Temple's bound with a proved gap for a 15-site piece of the square lattice in the Hubbard model

The sites, with one orbital each, lie on a square grid:

 1   2   3
 4   5   6   7   8   9  10
11  12  13          14  15

The 19 nearest-neighbour bonds are 1–2–3, 4–5–…–10, 11–12–13, 14–15, 1–4, 2–5, 3–6, 4–11, 5–12, 6–13, 9–14 and 10–15. The Hamiltonian is H = −t Σ hᵢⱼ + U Σ nᵢ↑nᵢ↓, where hᵢⱼ = Σσ (c†ᵢσ cⱼσ + h.c.) hops along a bond. Here t = 1 and U = 3, so energies are in units of t.

With five electrons and total spin 1/2, this finite lattice model has 27,300 multiplets, with energies E₀ ≤ E₁ ≤ …. We bound E₀ from both sides, using only products of the Hamiltonian with vectors.

Bounds are rounded outwards: lower ones (including Temple's ρ) down, and upper ones (the mean energies) up. Differences and percentages come from the printed numbers.

Temple's inequality says that a state with mean energy m and variance σ² gives E₀ ≥ m − σ²/(ρ − m), provided that m < ρ ≤ E₁. It follows from ⟨(H − E₀)(H − ρ)⟩ ≥ 0. A Ritz value for E₁ is an upper bound, so it can't serve as ρ. But the repulsion is positive, so no level Eⱼ falls as U grows, and at U = 0 all are known. The one-electron levels are ±2.8871, ±2.1846, ±1.6606, ±1.4142, ±1.0326, ±0.2615 and 0 (three times). Listing their occupations from the lowest up, the free doublets begin:

level | occupations | energy
E₀ | 221 | −11.8040
E₁ | 2201 | −11.5576
E₂ | 212 | −11.2800
E₃ | 22001 | −11.1760
E₄–E₅ | 2111 | −11.0336
E₆ | 2102 | −10.7872
E₇–E₈ | 21101 | −10.6520

The free E₁ gives ρ = −11.558, but at U = 3 the best trial state has m = −10.912810, which is above it. So start from E₇ ≥ −10.652 and raise U in steps, with the start and the steps planned from the numerical low spectrum up to the final U. Eⱼ ≥ x means that at most j levels lie below x, so finding i of them in a window under x leaves at most j − i below the window, there and at all larger U. Residuals verify each value to 10⁻⁴ (0.8 s in all, without the planning).

U | known | eigenvalues found below that | conclusion
0.25 | E₇ ≥ −10.652 | −10.6672 | E₆ ≥ −10.668
1.05 | E₆ ≥ −10.668 | −10.6725, −10.7262, −10.7719 | E₃ ≥ −10.772
1.35 | E₃ ≥ −10.772 | −10.7873 | E₂ ≥ −10.788
2.6 | E₂ ≥ −10.788 | −10.7975 | E₁ ≥ −10.798

So ρ = −10.798 is valid at U = 3, whereas such a chain from E₄ or E₆ is estimated to end near −11.06 or −10.94. The trial states are Lanczos vectors grown from the free ground doublet, which has Σ⟨nᵢ↑nᵢ↓⟩ = 2×0.0084 + 2×0.0144 + 2×0.0077 + 0.0324 + 0.0585 + 0.0638 + 0.0131 + 0.0180 + 0.0926 + 2×0.0397 + 0.0303 = 0.4491, and so m ≈ −11.8040 + 3×0.4491. The tridiagonal matrix begins with −10.46, −2.76, −0.85, 2.22, 0.19 on its diagonal and 1.76, 3.04, 5.61, 5.05 beside it. Lehmann's bound is Temple's for the vector of the same Krylov space that makes it highest. Widths are shares of the 0.457 that m gains in all.

Lanczos steps | m ≥ E₀ | σ² | ρ − m | Temple | width | Lehmann | width
0 | −10.456 | 3.10 | −0.342 | no bound | – | no bound | –
1 | −10.8405 | 0.420 | 0.0425 | −20.8 | 2179% | −20.2 | 2048%
2 | −10.887 | 0.162 | 0.089 | −12.71 | 399% | −12.22 | 292%
3 | −10.9040 | 0.0441 | 0.1060 | −11.33 | 93% | −11.21 | 67%
4 | −10.909 | 0.0183 | 0.111 | −11.08 | 37% | −11.02 | 24%
6 | −10.912 | 0.00233 | 0.114 | −10.933 | 4.6% | −10.926 | 3.1%
8 | −10.91259 | 0.000798 | 0.11459 | −10.9196 | 1.5% | −10.9159 | 0.72%
10 | −10.91274 | 0.000258 | 0.11474 | −10.9150 | 0.49% | −10.91371 | 0.21%
12 | −10.912789 | 0.000086 | 0.114789 | −10.91354 | 0.16% | −10.91309 | 0.066%
15 | −10.912810 | 0.000016 | 0.114810 | −10.91295 | 0.031% | −10.912867 | 0.012%

Taking E₀ ≈ −10.912810, after three steps the upper bound is off by 0.0088 and Temple's by 0.42. The inequality allows the admixed states to sit at ρ, 0.115 above E₀, while their typical excitation energy σ²/(m − E₀) is 0.0441/0.0088 ≈ 5.0. The numerical E₁ ≈ −10.724 in place of ρ would narrow Temple's last bracket by a factor of 1.64. Temple's last bound is −10.91295, and Lehmann's best gives −10.912867 ≤ E₀ ≤ −10.912810. This doublet is nondegenerate, with the next at least 0.114810 higher.